The vorticity at which a superconducting ring nucleates in a non-uniform field

The linearized Ginzburg–Landau operator H = (−i∇ − A)² acts on the continuum ring 1/2 < r < 1, with ∂ψ/∂r = 0 at r = 1/2 and ∂ψ/∂r = 0 at r = 1. The field is B = 4 + 8r², in the hole too, so A_φ = 2r + 2r³. Which angular factor e^(imφ) has the lowest level E, and what is E?

Bounds are rounded outwards (lower ones down, upper ones up). Gaps come from the printed numbers.

The enclosed flux is Φ = 2r² + 2r⁴ quanta, and sector m has the potential (m − Φ)²/r². Since 0.625 ≤ Φ ≤ 4, any m < 0 or m > 4 has a higher potential everywhere than the nearer of those two, and can't be lowest. Put r = 1/2 + ½x and call the radial function f(x). For f > 0 obeying the boundary conditions, a sector's lowest level lies within the range of Hf/f (Barta). When its numerator and denominator are expanded in x^j(1 − x)^(n − j), with n the larger degree, Hf/f is a weighted mean of the ratios of their coefficients. Numerical solutions suggest separating the sectors at 2.2.

m = 2: Hf = [−(64 + 128x + 64x²)f″ − (64 + 64x)f′ + (121 − 264x − 76x² + 152x³ + 174x⁴ + 104x⁵ + 36x⁶ + 8x⁷ + x⁸)f]/(16 + 32x + 16x²), with f′(1) = 0 and f′(0) = 0.
  f = 14 + 10x² − 16x³ + 7x⁴, f′ = 20x − 48x² + 28x³,
  Hf/f = (414 − 1392x + 7570x² − 5776x³ − 421x⁴ + 2344x⁵ − 720x⁶ − 568x⁷ − 72x⁸ + 232x⁹ + 134x¹⁰ + 40x¹¹ + 7x¹²)/(224 + 448x + 384x² + 64x³ − 240x⁴ − 32x⁵ + 112x⁶).
The ratios are 414/224 ≈ 1.85, 3576/3136 ≈ 1.14, 19582/20096 ≈ 0.97, 84444/77824 ≈ 1.09, 263495/202416 ≈ 1.30, 567968/371680 ≈ 1.53, 847848/493136 ≈ 1.72, 885408/475776 ≈ 1.86, 646352/331184 ≈ 1.95, 322944/162336 ≈ 1.99, 104832/53296 ≈ 1.97, 19968/10560 ≈ 1.89, 1792/960 ≈ 1.87, all below 2.2.

m = 0: Hf = [−(64 + 64x)f″ − 64f′ + (25 + 95x + 149x² + 131x³ + 75x⁴ + 29x⁵ + 7x⁶ + x⁷)f]/(16 + 16x).
  f = 3 − 3x² + 2x³, f′ = −6x + 6x²,
  Hf/f = (459 + 285x − 780x² + 158x³ − 32x⁴ − 8x⁵ + 58x⁶ + 66x⁷ + 37x⁸ + 11x⁹ + 2x¹⁰)/(48 + 48x − 48x² − 16x³ + 32x⁴).
The ratios are 459/48 ≈ 9.56, 4875/528 ≈ 9.23, 22440/2544 ≈ 8.82, 59258/7088 ≈ 8.36, 99564/12688 ≈ 7.85, 111016/15312 ≈ 7.25, 82768/12688 ≈ 6.52, 40448/7184 ≈ 5.63, 12416/2688 ≈ 4.62, 2304/608 ≈ 3.79, 256/64 ≈ 4.00, all above 2.2.

m = 1: Hf = [−(64 + 128x + 64x²)f″ − (64 + 64x)f′ + (9 − 72x + 84x² + 216x³ + 190x⁴ + 104x⁵ + 36x⁶ + 8x⁷ + x⁸)f]/(16 + 32x + 16x²).
  f = 14 − 3x² − 2x³ + 3x⁴, f′ = −6x − 6x² + 12x³,
  Hf/f = (510 + 912x + 1533x² − 1002x³ − 493x⁴ + 424x⁵ − 246x⁶ + 68x⁷ + 268x⁸ + 216x⁹ + 89x¹⁰ + 22x¹¹ + 3x¹²)/(224 + 448x + 176x² − 128x³ − 64x⁴ + 64x⁵ + 48x⁶).
The ratios are 510/224 ≈ 2.28, 7032/3136 ≈ 2.24, 45225/19888 ≈ 2.27, 176688/75552 ≈ 2.34, 462404/191504 ≈ 2.41, 849248/341312 ≈ 2.49, 1119264/438864 ≈ 2.55, 1065216/410656 ≈ 2.59, 726336/278032 ≈ 2.61, 346752/133184 ≈ 2.60, 111168/43008 ≈ 2.58, 22272/8448 ≈ 2.64, 2304/768 ≈ 3.00, all above 2.2.

m = 3: Hf = [−(64 + 128x + 64x²)f″ − (64 + 64x)f′ + (361 − 456x − 236x² + 88x³ + 158x⁴ + 104x⁵ + 36x⁶ + 8x⁷ + x⁸)f]/(16 + 32x + 16x²).
  f = 3 + 5x² − 6x³ + 2x⁴, f′ = 10x − 18x² + 8x³,
  Hf/f = (443 − 984x + 4041x² − 4310x³ + 704x⁴ + 1256x⁵ − 102x⁶ − 228x⁷ − 125x⁸ + 32x⁹ + 29x¹⁰ + 10x¹¹ + 2x¹²)/(48 + 96x + 128x² + 64x³ − 80x⁴ − 32x⁵ + 32x⁶).
The ratios are 443/48 ≈ 9.23, 4332/672 ≈ 6.45, 22455/4352 ≈ 5.16, 79440/17184 ≈ 4.62, 200684/45856 ≈ 4.38, 362784/86688 ≈ 4.18, 469696/118528 ≈ 3.96, 436480/117728 ≈ 3.71, 290560/84144 ≈ 3.45, 136576/42176 ≈ 3.24, 43456/14080 ≈ 3.09, 8448/2816 ≈ 3.00, 768/256 ≈ 3.00, all above 2.2.

m = 4: Hf = [−(64 + 128x + 64x²)f″ − (64 + 64x)f′ + (729 − 648x − 396x² + 24x³ + 142x⁴ + 104x⁵ + 36x⁶ + 8x⁷ + x⁸)f]/(16 + 32x + 16x²).
  f = 2 + 3x² − 2x³, f′ = 6x − 6x²,
  Hf/f = (1074 − 1680x + 2547x² − 2202x³ + 392x⁴ + 1072x⁵ + 450x⁶ + 44x⁷ − 98x⁸ − 48x⁹ − 13x¹⁰ − 2x¹¹)/(32 + 64x + 80x² + 64x³ − 16x⁴ − 32x⁵).
The ratios are 1074/32 ≈ 33.56, 10134/416 ≈ 24.36, 44817/2480 ≈ 18.07, 122331/8944 ≈ 13.68, 227288/21616 ≈ 10.51, 299496/36592 ≈ 8.18, 285552/44048 ≈ 6.48, 200496/37520 ≈ 5.34, 105984/22064 ≈ 4.80, 42240/8496 ≈ 4.97, 11520/1920 ≈ 6.00, 1536/192 ≈ 8.00, all above 2.2.

So the ground state has m = 2. Polynomials fitted to flatten Hf/f about the numerical energies, checked exactly, for it and for m = 1, which lies about 0.837 higher:
degree | E ≥ | E ≤ | m = 1 level ≥ | ≤ | E's gap/splitting | seconds
3 | −0.2 | 5.8 | 1.6 | 4.5 | 7.2 | 0.01
4 | 1.37 | 2.09 | 2.45 | 2.63 | 0.86 | 0.02
6 | 1.656 | 1.739 | 2.523 | 2.544 | 0.099 | 0.02
8 | 1.6936 | 1.6983 | 2.53260 | 2.53303 | 0.0056 | 0.03
11 | 1.695884 | 1.695946 | 2.5328065 | 2.5328139 | 7.4e-5 | 0.04
15 | 1.69591466 | 1.69591479 | 2.5328101969 | 2.5328102058 | 1.6e-7 | 0.07

The candidate sectors' lowest levels are about 6.940 (m = 0), 2.533 (m = 1), 1.696 (m = 2), 3.840 (m = 3) and 8.362 (m = 4). The commutator bound H ≥ B would claim 6, which is false here: it omits a boundary term.

The lowest sector as B is scaled:
factor | m | lower | upper
0.3 | 1 | 0.5478 | 0.5479
0.55 | 1 | 0.4889 | 0.4890
0.85 | 1 | 1.5659 | 1.5660
1 | 2 | 1.6959 | 1.6960
1.1 | 2 | 1.9414 | 1.9415
So E is lower at factor 0.55 than at 0.3, although the field is stronger.